From density inequalities to an energy bound: Sm⁵⁶⁺

Sm⁵⁶⁺ (carbon-like samarium) has 6 electrons and a fixed nucleus, with H = Σᵢ(−½∇ᵢ² − 62/rᵢ) + W (continuum, nonrelativistic, atomic units), where W sums 1/rᵢⱼ over 15 pairs. A state with density ρ has kinetic energy T ≥ K∫ρ^(5/3) with K = 2.235 (Lieb–Thirring, with Frank, Hundertmark, Jex and Nam's constant), and ⟨W⟩ ≥ D(ρ) − C∫ρ^(4/3) with C = 1.68 (Lieb–Oxford), where D is the Hartree energy. Use them to bound Sm⁵⁶⁺'s lowest energy E.

Bounds are rounded outwards (lower ones down, upper ones up). Gaps and percentages come from the printed numbers.

The Hartree–Fock determinant 1s² 2s² 2p² ³P gives E ≤ −5566. It has T = 5567 against K∫ρ^(5/3) = 3792, and a repulsion 67 below its Hartree energy against the allowance C∫ρ^(4/3) = 135 (ρ spherically averaged). So Lieb–Thirring gives away 1775, or 32% of T, and Lieb–Oxford 68.

Without W, Lieb–Thirring gives E ≥ −1.471 × 62² × 6^(1/3) ≥ −10275, where the exact shells give −62²(2/2 + 4/8) ≥ −5766. To keep W, use D(ρ) ≥ ∫Vρ − D(σ), which drops D(ρ − σ) ≥ 0. Here σ is a sum of Gaussians of charges q and radii a, with the potential V = Σq erf(r/a)/r. Then E ≥ 6μ − D(σ) + ∫min[Kρ^(5/3) − Cρ^(4/3) − (62/r − V + μ)ρ], minimized over ρ at each point. With (q, a) = (0.05, 0.0012), (0.32, 0.0057), (1.27, 0.017), (4.37, 0.046) and μ = −500, E ≥ −10067. That is still 4301 below the bare shells.

Instead, apply Lieb–Thirring only to a share ε of T, just to tame the concave term, and keep the rest exact. As f(ρ) = εKρ^(5/3) − Cρ^(4/3) ≥ −C²ρ/(4εK), that costs about εT + 6C²/(4εK) = 5567ε + 1.89/ε, which suggests ε ≈ 0.018. The full bound is best at ε = 0.018, which leaves 6 electrons in h = −0.491∇² − 62/r + V − C²/(0.072K), a shift of about 17.5. Then (q, a) = (0.37, 0.0094), (1.38, 0.02), (4.23, 0.078) gives D(σ) ≤ 265.7 (the unrounded sum of self-energies near 5.81, 38.0, 91.5 and cross terms near 26.1, 22.5, 81.8) and, per electron, the lower bounds 1s² −1842.2, 2s² −442.8, 2p² −435.3, so E ≥ −5440.6 − 265.7 ≥ −5707.

A better line under f is a tangent to its convex envelope g, taken at the local value of σ: f(ρ) ≥ g(σ) + g′(σ)(ρ − σ). For ε = 0.023, g = f above ρ = (C/(2εK))³ = 4363, where the determinant has about 1.6 electrons. Now h = −0.4885∇² − 62/r + V + g′(σ), with (q, a) = (0.2, 0.0077), (1.45, 0.018), (4.32, 0.076). The tables give its terms at a few radii (adding V's parts as rounded), and then its filled levels beside the unscreened ones.

r | σ | V | g′(σ)
0.01 | 49100 | 19 + 82 + 64 = 165 | 32.9
0.02 | 14700 | 10 + 64 + 63 = 137 | −3.46
0.05 | 1170 | 4.0 + 29.0 + 56.0 = 89.0 | −13.7
0.1 | 313 | 2.0 + 14.5 + 40.5 = 57.0 | −13.7
0.2 | 1.74 | 1.0 + 7.2 + 21.6 = 29.8 | −13.7

subshell | electrons | −62²/(1.954n²) | determinant's orbital energy | level ≥
1s | 2 | −1967 | −1832 | −1829.7
2s | 2 | −492 | −429 | −439.3
2p | 2 | −492 | −424 | −433.3

With D(σ) ≤ 266.7 (the unrounded sum of self-energies near 2.07, 46.6, 98.0 and cross terms near 16.7, 12.8, 90.5) and ∫[σg′(σ) − g(σ)] ≤ 23.0, E ≥ −5404.6 − 266.7 − 23.0 ≥ −5695. Other shares, with σ refitted, give:

ε | constant shift: E ≥ | tangent: E ≥ | gain
0.006 | −5849 | −5849 | none
0.01 | −5745 | −5745 | none
0.05 | −5828 | −5729 | 99
0.09 | −6065 | −5804 | 261

Evaluating each step in the determinant splits the gap (uncertified):

step | constant, ε = 0.018 | tangent, ε = 0.023
Lieb–Oxford | 68.00 | 68.00
Lieb–Thirring on εT | 31.95 | 40.83
replacing f by a line | 38.89 | 18.21
D(ρ − σ) | 0.02 | 0.05
the rest (orbital relaxation, mesh and rounding) | 2.14 | 1.91

The pointwise, constant and tangent bounds miss the determinant by 81%, 2.5% and 2.3% of its energy. In the last, Lieb–Oxford causes 53% of the gap. The bound −5695 closes 36% of the bare shells' gap. Onsager's smearing, which needs no share of T, gives the best bound, E ≥ −5617. The pointwise, constant and tangent bounds took 0.4, 0.8 and 2 seconds, but the constant one started from the σ of Onsager's bound, which took 2.